Blume–Emery–Griffiths model on the stretched triangular lattice, with J₁, J₂, J₃, K₁, h and D

The infinite stretched triangular lattice consists of the integer points (x, y) with x + y even, with metric R² = x² + 5y². Each site has a spin S = 0 or ±1, and H = Σ J SᵢSⱼ + Σ K Sᵢ²Sⱼ² + Σ D Sᵢ² − Σ h Sᵢ, counting each pair once, with couplings labelled by symmetry class.

class | R² | example | pairs per site
1 | 4 | (0,0) to (2,0) | 1
2 | 6 | (0,0) to (1,1) | 2
3 | 14 | (0,0) to (3,1) | 2

Bound the ground-state energy per site, E₀, for (J₁, J₂, J₃, K₁, h, D) = (6, 5, −2, 6, 2, 3), (5, 1, 1, 5, 3, 2), (8, 1, 2, 3, 1, 3) and (10, 7, 1, 11, 9, −3).

With spatial averages M = ⟨S⟩, Q = ⟨S²⟩, C = ⟨SᵢSⱼ⟩ and X = ⟨Sᵢ²Sⱼ²⟩, the energy per site is E = J₁C₁ + 2J₂C₂ + 2J₃C₃ + K₁X₁ − hM + DQ. An inequality that holds in every state of a small cluster can be averaged over all the cluster's symmetry images. That makes it a linear constraint on these moments in any configuration, periodic or not. Below, a, b, c, … are the values on a cluster's sites, in order, and brackets give the classes of their pairs. Each step adds a constraint that the last optimum violates, and minimizes E again. The steps were picked from a wider search, with the final certificate known.

For (6, 5, −2, 6, 2, 3), E = −2M + 3Q + 6C₁ + 10C₂ − 4C₃ + 6X₁. Term by term, E ≥ −22 at the moments (M, Q, C₁, C₂, C₃, X₁) = (1, 0, −1, −1, 1, 0).
On the site a (0,0), the integer N = a has ⟨N⟩ = M and ⟨N²⟩ = Q, so N(N−1) ≥ 0 gives L₁ = −M + Q ≥ 0. It was −1 at the last optimum; now linear programming gives E ≥ −20 at (0, 0, −1, −1, 1, 0).
On (0,0), (1,1) [in class 2], (a+b)(a+b−1) ≥ 0 gives L₂ = −M + Q + C₂ ≥ 0. It was −1; now E ≥ −18 at (−1, 0, −1, −1, 1, 0).
On (0,0), (3,1) [in class 3], (a−b)(a−b−1) ≥ 0 gives L₃ = Q − C₃ ≥ 0. It was −1; now E ≥ −17 at (0, 1, −1, −1, 1, 0).
On (0,0), (2,0) [in class 1], ab + a²b² ≥ 0 in all 3² states, so L₄ = C₁ + X₁ ≥ 0. It was −1; now E ≥ −11 at (0, 1, −1, −1, 1, 1).
On the triangle a (0,0), b (2,0), c (1,1) [ab in class 1; ac, bc in 2], (a+b+c)(a+b+c+1) ≥ 0 gives L₅ = 3M + 3Q + 2C₁ + 4C₂ ≥ 0. It was −3; now E ≥ −69/7 at (1/7, 1, 0, −6/7, 1, 0).
On the sites of L₄, −a² − b² + a²b² ≥ −1 in all 3² states, so L₆ = 1 − 2Q + X₁ ≥ 0. It was −1; now E ≥ −53/7 at (3/7, 1, −1, −4/7, 1, 1).
On the sites of L₅, (a+b+c)(a+b+c−1) ≥ 0 gives L₇ = −3M + 3Q + 2C₁ + 4C₂ ≥ 0. It was −18/7; now E ≥ −17/4 at (0, 1/2, 0, −3/8, 1/2, 0).
On (−2,0), (0,0), (1,1) [ab in 1; bc in 2; ac in 3], (b+3c−3a)(b+3c−3a−1) ≥ 0 gives L₈ = −M + 19Q − 6C₁ + 6C₂ − 18C₃ ≥ 0. It was −7/4; now E ≥ −118/29 at (0, 18/29, −7/29, −10/29, 18/29, 7/29).
On the sites of L₅, 2c² + ab + 2ac + 2bc + a²b² ≥ 0 in all 3³ states, so L₉ = 2Q + C₁ + 4C₂ + X₁ ≥ 0. It was −4/29; now E ≥ −4 at (0, 2/3, −1/3, −1/3, 2/3, 1/3).
The certificate is E + 4 = 4L₃ + (3/2)L₄ + (2/3)L₅ + 4L₆ + (4/3)L₇ + (1/2)L₉, in which no term is negative. From above, a search of periodic cells suggests S = −1 where x ≡ 0 mod 3; S = +1 for 2; otherwise S = 0 (3-site cell). Per cell SᵢSⱼ sums to −1 over 3, −2 over 6 and 4 over 6 pairs, which matches the optimum, so E₀ = −4.
Relative to the ordering energy (a uniformly random configuration’s energy minus this one’s), 14/3 + 4 = 26/3, the gap went 208%, 185%, 162%, 150%, 81%, 68%, 41%, 2.9%, 0.80%, 0, and dropping one constraint reopens it to 5.0% (L₃), 14% (L₄), 15% (L₅), 25% (L₆), 35% (L₇) or 0.80% (L₉). For general couplings the multipliers are −2J₃ on L₃, (2J₁ − 5J₂ + 4J₃ + 4K₁ + 2D)/6 on L₄, (2J₁ + J₂ − 2J₃ − 2K₁ − h − D)/6 on L₅, (J₁ + 2J₂ − 4J₃ − K₁ − 2D)/3 on L₆, (2J₁ + J₂ − 2J₃ − 2K₁ + h − D)/6 on L₇ and (J₂ + 4J₃ + 4K₁ + 2D − 4J₁)/6 on L₉. Varying J₃ alone, the proof holds for −11/4 ≤ J₃ ≤ 0.

For (5, 1, 1, 5, 3, 2), E = −3M + 2Q + 5C₁ + 2C₂ + 2C₃ + 5X₁. With L₁ to L₉, E ≥ −5/2 at (1/2, 1/2, 0, 0, −1, 0).
On the sites of L₃, (a+b)(a+b−1) ≥ 0 gives L₁₀ = −M + Q + C₃ ≥ 0. It was −1; now E ≥ −2/3 at (1/6, 1/2, 0, −1/4, −1/3, 0).
On the parallelogram a (0,0), b (2,0), c (−1,1), d (1,1) [ab, cd in 1; ac, ad, bd in 2; bc in 3], N = a+b+c+d has ⟨N⟩ = 4M and ⟨N²⟩ = 4Q + 4C₁ + 6C₂ + 2C₃, so N(N−1) ≥ 0 gives L₁₁ = −2M + 2Q + 2C₁ + 3C₂ + C₃ ≥ 0. It was −5/12; now E ≥ −1/2 at (1/2, 1/2, 0, 0, 0, 0).
On the parallelogram a (0,0), b (2,0), c (−1,1), d (1,1), add these lines, whose means follow the arrows:
  −(a + b + c + d) → −4M
  ab + cd → 2C₁
  ac + ad + bd → 3C₂
  bc → C₃
  a²b² + c²d² → 2X₁
Over 3⁴ states the least sum is −1, so L₁₂ = 1 − 4M + 2C₁ + 3C₂ + C₃ + 2X₁ ≥ 0. It was −1; now E ≥ −1/3 at (0, 1/2, 0, −1/6, −1/2, 0).
On the parallelogram a (−2,0), b (0,0), c (1,1), d (3,1), add:
  −(a + b + c + d) → −4M
  a² + b² + c² + d² → 4Q
  ab + cd → 2C₁
  2bc → 2C₂
  2(ac + bd) → 4C₃
  a²b² + c²d² → 2X₁
Over 3⁴ states the least sum is 0, so L₁₃ = −2M + 2Q + C₁ + C₂ + 2C₃ + X₁ ≥ 0. It was −1/6; now E ≥ −1/4 at (1/4, 1/4, 0, 0, 0, 0).
The certificate is E + 1/4 = (7/2)L₄ + (1/2)L₁₀ + (1/4)L₁₁ + (1/4)L₁₂ + (1/2)L₁₃ + (1/2)X₁. Take S = +1 at (0,0); otherwise S = 0, with periods (4,0), (2,2) (4-site cell). Per cell SᵢSⱼ sums to 0 over 4, 0 over 8 and 0 over 8 pairs, which matches the optimum, so E₀ = −1/4.
Relative to the ordering energy, 32/9 + 1/4 = 137/36, the gap went 59%, 11%, 6.6%, 2.2%, 0, and dropping one constraint reopens it to 89% (L₄), 0.17% (L₁₁), 6.6% (L₁₂) or 2.2% (L₁₃). Dropping just L₁₀ costs nothing. The simpler choice of S = 0 everywhere has moments (0, 0, 0, 0, 0, 0), so the certificate's nonzero term is L₁₂ = 1, and it lies (1/4)·1 = 1/4 above the lower bound.

For (8, 1, 2, 3, 1, 3), E = −M + 3Q + 8C₁ + 2C₂ + 4C₃ + 3X₁. With L₁ to L₁₃, E ≥ −55/9 at (−7/18, 11/18, −1, 1/3, −1, 1).
On the sites of L₄, (a+b)(a+b+1) ≥ 0 gives L₁₄ = M + Q + C₁ ≥ 0. It was −7/9; now E ≥ −16/3 at (0, 1, −1, 1/3, −1, 1).
On the sites of L₈, a² + b² + ab + ac + bc − a²b² ≥ 0 in all 3³ states, so L₁₅ = 2Q + C₁ + C₂ + C₃ − X₁ ≥ 0. It was −2/3; now E ≥ −4 at (0, 1, −1, 1, −1, 1).
On the sites of L₅, a² + b² + ab − ac − bc − a²b² ≥ 0 in all 3³ states, so L₁₆ = 2Q + C₁ − 2C₂ − X₁ ≥ 0. It was −2; now E ≥ −14/5 at (1/5, 4/5, −3/5, 1/5, −3/5, 3/5).
On a (−2,0), b (0,0), c (2,0), d (−1,1), e (1,1), add:
  −(a + b + c + d + e) → −5M
  2(a² + c² + d² + e²) + b² → 9Q
  2(ab + bc + de) → 6C₁
  2(bd + be) + ad + ce → 6C₂
  4(ae + cd) → 8C₃
Over 3⁵ states the least sum is 0, so L₁₇ = −5M + 9Q + 6C₁ + 6C₂ + 8C₃ ≥ 0. It was −1; now E ≥ −13/5 at (3/20, 17/20, −7/10, 3/20, −9/20, 7/10).
The certificate is E + 13/5 = (18/5)L₄ + (13/5)L₆ + (12/5)L₁₅ + (4/5)L₁₆ + (1/5)L₁₇. Take S = 0 where x ≡ 0 mod 5; S = −1 for 3, 4; otherwise S = +1 (5-site cell). Per cell SᵢSⱼ sums to −3 over 5, 2 over 10 and −6 over 10 pairs, and the moments are (0, 4/5, −3/5, 1/5, −3/5, 3/5), so E₀ = −13/5.
Relative to the ordering energy, 10/3 + 13/5 = 89/15, the gap went 59%, 46%, 24%, 3.4%, 0, and dropping one constraint reopens it to 19% (L₄), 15% (L₆), 12% (L₁₅), 24% (L₁₆) or 3.4% (L₁₇). The simpler choice of S = −1 where x − y ≡ 0 mod 4; otherwise S = +1 (2-site cell) has moments (0, 1, −1, 0, 0, 1), so the certificate's nonzero term is L₁₇ = 3, and it lies (1/5)·3 = 3/5 above the lower bound.

For (10, 7, 1, 11, 9, −3), E = −9M − 3Q + 10C₁ + 14C₂ + 2C₃ + 11X₁. With L₁ to L₁₇, E ≥ −6 at (1/12, 7/12, −1/6, −7/24, 5/24, 1/6).
On a (−4,0), b (−2,0), c (0,0), d (2,0), e (4,0), f (−3,1), g (−1,1), k (1,1), l (3,1), add:
  −2(a + b + c + d + e + f + g + k + l) → −18M
  −2(b² + c² + d²) → −6Q
  2(fg + gk + kl) + ab + bc + cd + de → 10C₁
  2(af + bf + bg + cg + ck + dk + dl + el) → 16C₂
  3(a²b² + b²c² + c²d² + d²e²) + 2(f²g² + g²k² + k²l²) → 18X₁
Over 3⁹ states the least sum is −8, so L₁₈ = 4 − 9M − 3Q + 5C₁ + 8C₂ + 9X₁ ≥ 0. It was −1/6; now E ≥ −89/15 at (1/15, 3/5, −1/5, −3/10, 7/30, 1/5).
On a cluster of 6 sites, optimized weights (not listed), checked on all 3⁶ states, give L₁₉ = 6 − 24M + 10Q + 21C₁ + 38C₂ + 6C₃ + 13X₁ ≥ 0. It was −6/5; now E ≥ −50/9 at (1/18, 1/2, 0, −1/4, −1/36, 0).
The certificate is E + 50/9 = (43/18)L₄ + (28/9)L₆ + (13/72)L₉ + (1/12)L₁₂ + (1/9)L₁₈ + (23/72)L₁₉. Take S = −1 at (0,0); S = +1 at (1,1); otherwise S = 0, with periods (4,0), (2,2) (4-site cell). Per cell SᵢSⱼ sums to 0 over 4, −2 over 8 and −2 over 8 pairs, and the moments are (0, 1/2, 0, −1/4, −1/4, 0), so −50/9 ≤ E₀ ≤ −11/2. The gap, (1/9)·(1/2) = 1/18, comes from L₁₈ = 1/2. The search did not close it.
Relative to the ordering energy, 26/9 + 11/2 = 151/18, the gap went 6.0%, 5.2%, 0.66%, and dropping one constraint widens it to 13% (L₄), 38% (L₆), 1.2% (L₉), 2.0% (L₁₈) or 5.2% (L₁₉). Dropping just L₁₂ costs nothing. The simpler choice of S = −1 where x ≡ 0 mod 3; S = +1 for 2; otherwise S = 0 (3-site cell) has moments (0, 2/3, −1/3, −1/3, 2/3, 1/3), so the certificate's nonzero terms are L₁₂ = 2/3, L₁₈ = 2/3 and L₁₉ = 4/3, and it lies (1/12)·(2/3) + (1/9)·(2/3) + (23/72)·(4/3) = 5/9 above the lower bound.

The searches whose results were kept took 1 s.